Lower bounds from spin-reflection positivity for a Möbius ladder with 5 rungs in the extended Hubbard model

The 10 sites have one orbital each, and the 15 bonds are 1–2–…–10, 1–6, 1–10, 2–7, 3–8, 4–9 and 5–10. The Hamiltonian is H = −t Σ hᵢⱼ + U Σ nᵢ↑nᵢ↓ + V Σ (nᵢ − 1)(nⱼ − 1), where hᵢⱼ = Σσ (c†ᵢσ cⱼσ + h.c.) hops along a bond. Here t = 1, U = 2 and V = 0.5 on the bonds, so energies are in units of t.

E(M) is the lowest energy of this finite lattice model with 10 electrons and Sᶻ = M, that is, with total spin at least M. We certify these energies and the spin gap.

Bounds are rounded outwards (lower ones down, upper ones up, after a tiny safety margin that can shift even round values), unless marked ≈. Differences and percentages come from the printed numbers.

Sites 1, 3, 5, 7 and 9 form one sublattice, against five in the other, and we start from half the difference, M = 0. Exchange particles and holes for the down spins, with a sign on one sublattice. A state becomes a 252×252 matrix W, indexed by the occupations a of five up electrons and b of five down holes. H acts as L(W) = TW + WT + D∘W, where T is the spinless hopping, ∘ multiplies entries, and D(a, b) = ½Σᵢⱼ Vᵢⱼ(aᵢ − bᵢ)(aⱼ − bⱼ) with Vᵢᵢ = 2. Moving one electron from site 1 to 2 costs D = 2 − 0.5 = 1.5. The matrix V has no eigenvalue below 0.49, so the cross term −a·Vb is minus a Gram matrix.

Replacing a Hermitian W by |W| can't raise that term and changes no other, so some lowest state has W₀ ⪰ 0 (Lieb). If W ≻ 0 and L(W) ⪰ eW, then E(0) tr(W₀W) = tr(W₀L(W)) ≥ e tr(W₀W). This matrix form of Barta's bound needs only 252×252 factorizations for 63,504 amplitudes. The one-electron levels are ±3, ±1.618 (twice) and ±0.618 (twice). W = 1 has L(W) = 2T, so the lowest five give e ≈ 2×(−7.472) = −14.944. The best determinant found gives −11.04148 and a converged Lanczos vector −11.46394. Errors below are measured from the latter, as shares of the correlation energy between the two, 0.42246.

The matrix exp(−βT) is a projected spin-density-wave state, and multiplying its entries by exp(−gD), a Jastrow factor, keeps it positive. With tr W² = 1 and δ = 10⁻⁷ added to the diagonal, the largest e and the Rayleigh quotient bracket E(0) (a dash is below −100):

β | g = 0 | g = 0.05 | g = 0.1 | g = 0.2 | g = 0.3
0.3 | [−12.8, −7.4] | [−12.9, −7.1] | [−13.0, −6.7] | [−13.2, −6.0] | [−13.4, −5.4]
0.5 | [−12.41, −9.4] | [−12.29, −9.2] | [−12.34, −8.9] | [−12.6, −8.3] | [−12.9, −7.6]
0.7 | [−22, −10.3] | [−12.6, −10.2] | [−12.01, −10.1] | [−12.25, −9.6] | [−12.6, −9.0]
1.5 | [–, −11.06] | [−41, −11.22] | [−17.6, −11.30] | [−12.45, −11.24] | [−12.9, −10.96]
3 | [–, −11.05] | [−58, −11.26] | [−34, −11.386] | [−21.2, −11.435] | [−16.9, −11.25]
10 | [–, −11.04] | [–, −11.24] | [–, −11.374] | [–, −11.428] | [–, −11.26]

The best lower bound here, at β = 0.7 and g = 0.1, errs by 129%, and the best upper bound, at β = 3 and g = 0.2, by 6.9%. The latter state's own lower bound is worse than that of W = 1. Lanczos vectors grown from W = 1 needn't be positive, so δ is tuned for their lower bounds.

steps | least eigenvalue of W | δ | E(0) ≥ | error | E(0) ≤ | error
4 | −0.05 | 0.1 | −12.82 | 321% | −9.187 | 539%
8 | −0.02 | 0.1 | −11.82 | 84% | −11.281 | 43%
12 | −0.0009 | 0.01 | −11.72 | 61% | −11.4626 | 0.32%
16 | −7×10⁻⁵ | 0.001 | −11.506 | 10% | −11.46393 | 0.0024%

After 50 Lanczos steps, W's eigenvalues begin 0.968, 0.108, 0.108, 0.096 and 0.096. With δ = 10⁻⁷ it proves −11.46395 ≤ E(0) ≤ −11.46394, in 0.2 s. Other sectors go the same way.

M | size of W | free electrons | E(M) ≥ | E(M) ≤ | E(M) − E(M − 1)
0 | 252 | −14.944 | −11.4640 | −11.4639 | –
1 | 210 | −13.708 | −10.4486 | −10.4485 | [1.0153, 1.0155]
2 | 120 | −12.472 | −9.3749 | −9.3748 | [1.0736, 1.0738]
3 | 45 | −9.236 | −6.9948 | −6.9947 | [2.3800, 2.3802]
4 | 10 | −6.000 | −4.4641 | −4.4640 | [2.5306, 2.5308]
5 | 1 | 0.000 | 0.0000 | 0.0000 | [4.4640, 4.4641]

So the ground state is a singlet, and the lowest state of higher spin is 1.0153 to 1.0155 above it, against 1.236 for free electrons.